Density-matrix bounds for PbH₂ as H1–Pb–H2 bends, (6e, 6o)

The model geometry is C2v, with these bond lengths in Å: each Pb–H 1.85. Angle: H1–Pb–H2 90°. From there the angle H1–Pb–H2 is set to θ = 75°, 90°, 105°, 120°, 135°, 150°, 165° and 180°. At each point H is the Coulomb Hamiltonian of 6 electrons in the 6 natural orbitals of a ¹A₁ CASSCF/def2-TZVP (core potential on Pb) solution, with 9 inner orbitals (4 a₁, 1 a₂, 2 b₁, 2 b₂) kept full. This finite model is defined by its integrals in double precision, and its lower bounds say nothing about the continuum.

Orbitals at 90° (C2v labels; main atomic weights):
1 (a₁): σ(Pb–H); Pb 6s 60%, H 1s 32%
2 (b₂): σ(Pb–H); H 1s 59%, Pb 6p 40%
3 (a₁): nonbonding; Pb 6p 51%, Pb 6s 25%
4 (b₂): σ*(Pb–H); Pb 6p 56%, H 1s 41%
5 (a₁): σ*(Pb–H); H 1s 45%, Pb 6p 41%
6 (b₁): Pb 6pπ

E(θ) is H's lowest singlet eigenvalue, in millihartree (mEh) from −192.951 hartree. The correlation energy will mean its depth below the restricted Hartree–Fock solution of H that is reached from Φ, the closed-shell determinant of these orbitals with most weight in that state. How do the lower bounds hold up along this path, and do MP2 or coupled cluster fall below them?

Energy bounds are rounded outwards (lower ones down, upper ones up), and MP2, CCSD and CCSD(T) energies towards E. The bounds' gaps, and the percentages that follow, come from the printed numbers.

⟨H⟩ is linear in the one- and two-electron density matrices (the moments), so its minimum under conditions that every state obeys is a lower bound, here certified in interval arithmetic. The minimizing moments are called the optimum. With annihilators a, occupations n = a†a and their total N, ⟨B†B⟩ ≥ 0 for any linear combination B of monomials aa (D), a†a† (Q) or a†a (G). For aaa (T1) or a†aa (T2), the three-electron terms cancel in ⟨B†B + BB†⟩ ≥ 0. The moments are spin-invariant, and obey the sum rules ⟨X(N − 6)⟩ = ⟨XS_z⟩ = 0 for X = 1 or a†a.

Full CI gives the trial state Ψ (¹A₁), which is numerically exact, so the gaps below are the lower bounds' own slack.
θ | natural occupations | weight of Φ | correlation energy | E ≤
75° | 1.98 1.95 1.95 0.05 0.04 0.03 | 0.94 | 50.6 | −44.295
90° | 1.98 1.96 1.95 0.04 0.04 0.03 | 0.94 | 49.2 | −49.539
105° | 1.98 1.96 1.95 0.04 0.04 0.04 | 0.94 | 49.6 | −46.233
120° | 1.98 1.96 1.94 0.05 0.04 0.03 | 0.94 | 51.4 | −35.240
135° | 1.97 1.95 1.93 0.06 0.05 0.03 | 0.93 | 54.4 | −17.166
150° | 1.97 1.95 1.91 0.08 0.05 0.04 | 0.92 | 58.8 | 7.464
165° | 1.97 1.94 1.87 0.12 0.06 0.04 | 0.89 | 65.3 | 37.781
180° | 1.97 1.94 1.47 0.51 0.06 0.05 | 0.70 | 79.3 | 69.923

Lower bounds, with each gap as a share of the correlation energy:
θ | DQ | DQG | DQG+T1 | DQG+T1+T2
75° | −76.4 (63%) | −46.098 (3.6%) | −44.612 (0.63%) | −44.304 (0.018%)
90° | −78.2 (58%) | −51.348 (3.7%) | −49.840 (0.61%) | −49.547 (0.016%)
105° | −78.1 (64%) | −48.39 (4.3%) | −46.723 (0.99%) | −46.244 (0.022%)
120° | −71.8 (71%) | −37.72 (4.8%) | −35.895 (1.3%) | −35.255 (0.029%)
135° | −58.0 (75%) | −20.11 (5.4%) | −17.970 (1.5%) | −17.188 (0.040%)
150° | −37.8 (77%) | 3.75 (6.3%) | 6.498 (1.6%) | 7.428 (0.061%)
165° | −12.9 (78%) | 32.71 (7.8%) | 36.552 (1.9%) | 37.707 (0.11%)
180° | 13.7 (71%) | 60.99 (11%) | 67.75 (2.7%) | 69.735 (0.24%)
mean seconds | 0.02 | 0.04 | 0.06 | 0.2

Next is the DQG optimum, uncertified. An eigenvalue is the least value of a condition's mean square over B with coefficients of norm 1 (– if above −10⁻⁵).
θ | DQG gap | largest difference from Ψ's occupations | T1 eigenvalue | T2 eigenvalue | gap closed by T1
75° | 1.803 | 0.0047 | −0.0035 | −0.0061 | 82%
90° | 1.809 | 0.0038 | −0.0039 | −0.0062 | 83%
105° | 2.157 | 0.0048 | −0.0048 | −0.0067 | 77%
120° | 2.48 | 0.0073 | −0.0052 | −0.0072 | 74%
135° | 2.944 | 0.011 | −0.0054 | −0.0075 | 73%
150° | 3.714 | 0.017 | −0.0062 | −0.010 | 74%
165° | 5.071 | 0.029 | −0.0089 | −0.014 | 76%
180° | 8.933 | 0.042 | −0.015 | −0.022 | 76%

At 90°, Ψ has the leading weights |222000⟩ 0.944, |211110⟩ 0.012, |220002⟩ 0.0085 (digits are occupations of that point's natural orbitals, in order). The DQG optimum violates T2, for example on orbitals 1, 2 [σ(Pb–H)], 3 [nonbonding] and 4, 5 [σ*(Pb–H)]. Take B₁ = a†₄↓a₅↑a₂↓, B₂ = a†₅↓a₅↑a₁↓ and B₃ = a†₅↓a₅↑a₃↓ (braces are anticommutators).
rounded mean of | Ψ | DQG
{B₁†, B₁} = n₂↓(1−n₄↓)n₅↑ + (1−n₂↓)n₄↓(1−n₅↑) = n₄↓ − n₂↓n₄↓ + n₂↓n₅↑ − n₄↓n₅↑ | 0.0119 | 0.0130
{B₂†, B₂} = n₁↓n₅↑(1−n₅↓) + (1−n₁↓)(1−n₅↑)n₅↓ | 0.0088 | 0.0048
{B₃†, B₃} = n₃↓n₅↑(1−n₅↓) + (1−n₃↓)(1−n₅↑)n₅↓ | 0.0086 | 0.0039
{B₁†, B₂} = −[n₅↑ + (1−n₅↑)]a†₂↓a†₅↓a₄↓a₁↓ = −a†₂↓a†₅↓a₄↓a₁↓ | −0.0056 | −0.0066
{B₁†, B₃} = −[n₅↑ + (1−n₅↑)]a†₂↓a†₅↓a₄↓a₃↓ = −a†₂↓a†₅↓a₄↓a₃↓ | 0.0081 | 0.0071
{B₂†, B₃} = [n₅↑(1−n₅↓) − (1−n₅↑)n₅↓]a†₁↓a₃↓ = (n₅↑ − n₅↓)a†₁↓a₃↓ | 0.0003 | 0.0005
For B = B₁ + B₂ − B₃, the last column gives ⟨B†B + BB†⟩ = 0.0130 + 0.0048 + 0.0039 − 2×0.0066 − 2×0.0071 − 2×0.0005 = −0.0067, against 0.0013 in Ψ. Alone, this 3×3 block gives E ≥ −51.171, closing 9.8% of the gap.

That optimum also violates T1, for example on orbitals 1, 2 [σ(Pb–H)], 3 [nonbonding] and 5 [σ*(Pb–H)]. Take B₁ = a₅↓a₂↑a₁↑ and B₂ = a₅↓a₃↑a₂↑.
rounded mean of | Ψ | DQG
{B₁†, B₁} = n₁↑n₂↑n₅↓ + (1−n₁↑)(1−n₂↑)(1−n₅↓) = 1 − n₁↑ − n₂↑ − n₅↓ + n₁↑n₂↑ + n₁↑n₅↓ + n₂↑n₅↓ | 0.0063 | 0.0045
{B₂†, B₂} = n₂↑n₃↑n₅↓ + (1−n₂↑)(1−n₃↑)(1−n₅↓) | 0.0034 | 0.0045
{B₁†, B₂} = −[n₂↑n₅↓ − (1−n₂↑)(1−n₅↓)]a†₁↑a₃↑ = (1 − n₂↑ − n₅↓)a†₁↑a₃↑ | −0.0044 | −0.0064
In the last column the cross term's size exceeds the Cauchy–Schwarz limit √(0.0045×0.0045) = 0.0045. For B = B₁ + B₂, ⟨B†B + BB†⟩ = 0.0045 + 0.0045 − 2×0.0064 = −0.0038, against 0.0009 in Ψ. Alone, this 2×2 block gives E ≥ −51.242, closing 5.9% of the gap.

At 180°, where the DQG gap is largest in mEh, Ψ has the leading weights |222000⟩ 0.697, |220200⟩ 0.224, |211101⟩ 0.039. The DQG optimum violates T1, for example on orbitals 2 [σ(Pb–H)] and 4, 6 [σ*(Pb–H)]. For B = a₆↑a₄↑a₂↑, {B†, B} = n₂↑n₄↑n₆↑ + (1−n₂↑)(1−n₄↑)(1−n₆↑) = 1 − n₂↑ − n₄↑ − n₆↑ + n₂↑n₄↑ + n₂↑n₆↑ + n₄↑n₆↑ has the rounded mean 0.000 in Ψ, but −0.008 in that optimum. Alone, this inequality gives E ≥ 62.32, closing 15% of the gap.

That optimum also violates T2, for example on orbitals 4 [σ*(Pb–H)] and 5 [Pb 6pπ]. For B = a†₅↓a₅↑a₄↑, {B†, B} = n₄↑n₅↑(1−n₅↓) + (1−n₄↑)(1−n₅↑)n₅↓ = n₅↓ + n₄↑n₅↑ − n₄↑n₅↓ − n₅↑n₅↓ has the rounded mean 0.000 in Ψ, but −0.009 in that optimum. Alone, this inequality gives E ≥ 61.49, closing 5.6% of the gap.

MP2, CCSD (iterated from the CISD amplitudes) and CCSD(T) are floating-point values for the same H, on the restricted Hartree–Fock solution that Φ relaxes to. A value below a lower bound is marked with the first rung that shows it. A ? means that the printed bounds do not decide. Unmarked values lie above E.
θ | HOMO–LUMO gap (hartree) | MP2 | CCSD | CCSD(T)
75° | 0.49 | −25.0 | −44.265 | −44.280
90° | 0.47 | −30.8 | −49.492 | −49.516
105° | 0.45 | −27.2 | −46.156 | −46.200
120° | 0.43 | −15.2 | −35.124 | −35.195
135° | 0.41 | 4.7 | −16.996 | −17.105
150° | 0.38 | 32.1 | 7.71 | 7.551
165° | 0.34 | 66.9 | 38.13 | 37.905
180° | 0.22 | 113.2 | 69.793 ? | 69.28 < DQG+T1+T2
CCSD(T) is below this H's exact energy at 180°, by at least 69.735 − 69.28 = 0.455 mEh (0.57% of the correlation energy).

One point's lower bound and another's upper bound enclose E(180°) − E(90°), which the trial energies put at 119.462.
conditions | at least | at most | width over that
DQG | 60.99 − (−49.539) = 110.529 | 69.923 − (−51.348) = 121.271 | 9.0%
DQG+T1 | 67.75 − (−49.539) = 117.289 | 69.923 − (−49.840) = 119.763 | 2.1%
DQG+T1+T2 | 69.735 − (−49.539) = 119.274 | 69.923 − (−49.547) = 119.47 | 0.16%
DQG proves that 90° is the lowest of these points in this orbital space, whereas DQ cannot rule out 75°, 105°, 120° or 135°.